How many s, p, d, f and g electrons does U⁴²⁺ have?

U⁴²⁺ (tin-like uranium) has 50 electrons and a fixed nucleus, with H = Σᵢ(−½∇ᵢ² − 92/rᵢ) + W (continuum, nonrelativistic, atomic units), where W sums 1/rᵢⱼ over 1225 pairs. Let n count the electrons with orbital angular momentum l. Bound ⟨n⟩ in an exact ground state, of energy E.

Bounds are rounded outwards (lower ones down, upper ones up). The gap and percentages come from the printed numbers.

The Hartree–Fock determinant [Kr] 4d¹⁰ 4f⁴ ⁵I gives E ≤ −24610. So for any number t, a lower bound L on H + tn gives, in the ground state, t⟨n⟩ ≥ L − E ≥ L + 24610. Smearing the 50 electrons to Gaussians of width s lowers their repulsion, and their difference from a screening charge (charges q shaped like exp(−r²/a²)) has a positive Coulomb energy. Dropping that square gives Onsager's inequality W ≥ Σᵢu(rᵢ) − D, with u(r) = maxₛ[Σq erf(r/√(a² + s²))/r − 1/(√(2π)s)] and D = ΣΣqq′/√(π(a² + a′²)). That leaves independent electrons, whose lowest levels we add up. At t = 0, (q, a) = (1.5, 0.015), (5.8, 0.043), (15.9, 0.11), (26.7, 0.28) gives D ≤ 6013.95 (the unrounded sum of self-energies near 59.8, 312, 917, 1016 and cross terms near 216, 242, 161, 881, 617, 1592). At a few radii, with one term for each Gaussian and the smeared electron's self-energy last, adding the terms as rounded:

r | best s | u(r) | screened charge 92 − ru
0.01 | 0.011 | 83 + 145 + 162 + 107 − 36 = 461 | 87.4
0.02 | 0.014 | 62 + 136 + 160 + 107 − 28 = 437 | 83.3
0.05 | 0.023 | 29.7 + 98.9 + 149.7 + 106.1 − 17.3 = 367.1 | 73.6
0.1 | 0.036 | 15.0 + 57.3 + 123.7 + 102.4 − 11.1 = 287.3 | 63.3
0.2 | 0.064 | 7.5 + 29.0 + 77.4 + 90.1 − 6.2 = 197.8 | 52.4
0.5 | 0.17 | 3.00 + 11.60 + 31.78 + 51.75 − 2.35 = 95.78 | 44.1
1 | 0.41 | 1.50 + 5.80 + 15.89 + 26.58 − 0.97 = 48.80 | 43.2

Lower bounds on the filled levels of −½∇² − 92/r + u are 1s² −3786.90, 2s² −716.30, 2p⁶ −696.94, 3s² −229.97, 3p⁶ −220.36, 3d¹⁰ −202.08, 4s² −99.99, 4p⁶ −95.47, 4d¹⁰ −87.08, 4f⁴ −76.03, so E ≥ −18938.66 − 6013.95 ≥ −24953. That gap, 343 or 1.4% of the upper bound's size, gets divided by t, so t can't be small, while a large t distorts the atom.

The term tn shifts every level of one l by t, so t > 0 bounds the count from below and t < 0 from above. Each time the screening is refitted and the levels are refilled. An l that the determinant leaves empty is only lowered. The table has the best t tried from a round series, and, if that gives information, a smaller and a larger one.

l | t | L | count
s | 100 | −24305 | ≥ 3.0
s | 200 | −23796 | ≥ 4.0
s | 500 | −22596 | ≥ 4.0
s | −30 | −25211 | ≤ 20.1
s | −70 | −25670 | ≤ 15.2
s | −150 | −27468 | ≤ 19.1
p | 70 | −23996 | ≥ 8.7
p | 150 | −23052 | ≥ 10.3
p | 300 | −22111 | ≥ 8.3
p | −30 | −25517 | ≤ 30.3
p | −70 | −26525 | ≤ 27.4
p | −150 | −29192 | ≤ 30.6
d | 70 | −24141 | ≥ 6.7
d | 150 | −23345 | ≥ 8.4
d | 300 | −23207 | ≥ 4.6
d | −20 | −25353 | ≤ 37.2
d | −50 | −26046 | ≤ 28.8
d | −100 | −27596 | ≤ 29.9
f | 10000 | −24861 | ≥ −0.1 (no information)
f | −20 | −25121 | ≤ 25.6
f | −50 | −25541 | ≤ 18.7
f | −100 | −26615 | ≤ 20.1
g | −20 | −24953 | ≤ 17.2
g | −50 | −25004 | ≤ 7.9
g | −100 | −25924 | ≤ 13.2

With the s levels raised by 200, (q, a) = (1.7, 0.016), (5.9, 0.046), (14.6, 0.11), (27.8, 0.28) gives D ≤ 5912.51 and, per electron, the lower bounds 1s² −3593.78, 2p⁶ −701.65, 2s² −520.56, 3p⁶ −222.46, 3d¹⁰ −204.52, 4p⁶ −95.95, 4d¹⁰ −87.60, 4f⁸ −76.60, so H + tn ≥ −17883.04 − 5912.51 ≥ −23796. Compared with t = 0, the filling has 4 more in 4f, with 2 fewer in 3s and 2 fewer in 4s. Hence the s count is ≥ (−23796 + 24610)/200 ≥ 4.0.

With the p levels lowered by 70, (q, a) = (2.6, 0.019), (8.7, 0.06), (20.5, 0.15), (17.7, 0.53) gives D ≤ 5214.74 and, per electron, the lower bounds 1s² −3808.50, 2p⁶ −788.50, 2s² −737.66, 3p⁶ −309.37, 3s² −248.72, 3d¹⁰ −221.74, 4p⁶ −178.34, 5p⁶ −129.32, 4s² −112.68, 6p⁶ −107.28, 4d² −100.44, so H + tn ≥ −21310.26 − 5214.74 ≥ −26525. Compared with t = 0, the filling has 6 more in 5p and 6 more in 6p, with 8 fewer in 4d and 4 fewer in 4f. Hence the p count is ≤ (−26525 + 24610)/(−70) ≤ 27.4.

With the f levels lowered by 50, (q, a) = (1.7, 0.016), (5.6, 0.044), (17.7, 0.12), (25, 0.28) gives D ≤ 6040.81 and, per electron, the lower bounds 1s² −3790.16, 2s² −717.22, 2p⁶ −698.44, 3s² −228.49, 3p⁶ −218.96, 3d¹⁰ −200.87, 4f¹⁴ −124.83, 4s² −99.23, 4p⁶ −94.72, so H + tn ≥ −19499.24 − 6040.81 ≥ −25541. Compared with t = 0, the filling has 10 more in 4f, with 10 fewer in 4d. Hence the f count is ≤ (−25541 + 24610)/(−50) ≤ 18.7.

Taking the best rows, and that each count lies between 0 and 50:

l | determinant | certified
s | 2 + 2 + 2 + 2 | 4.0 to 15.2
p | 6 + 6 + 6 | 10.3 to 27.4
d | 10 + 10 | 8.4 to 28.8
f | 4 | 0.0 to 18.7
g | 0 | 0.0 to 7.9

The lower bounds account for 22.7 of the 50 electrons, or 45%. The table shows a positive mean count for s, p and d, and leaves that open for f and g.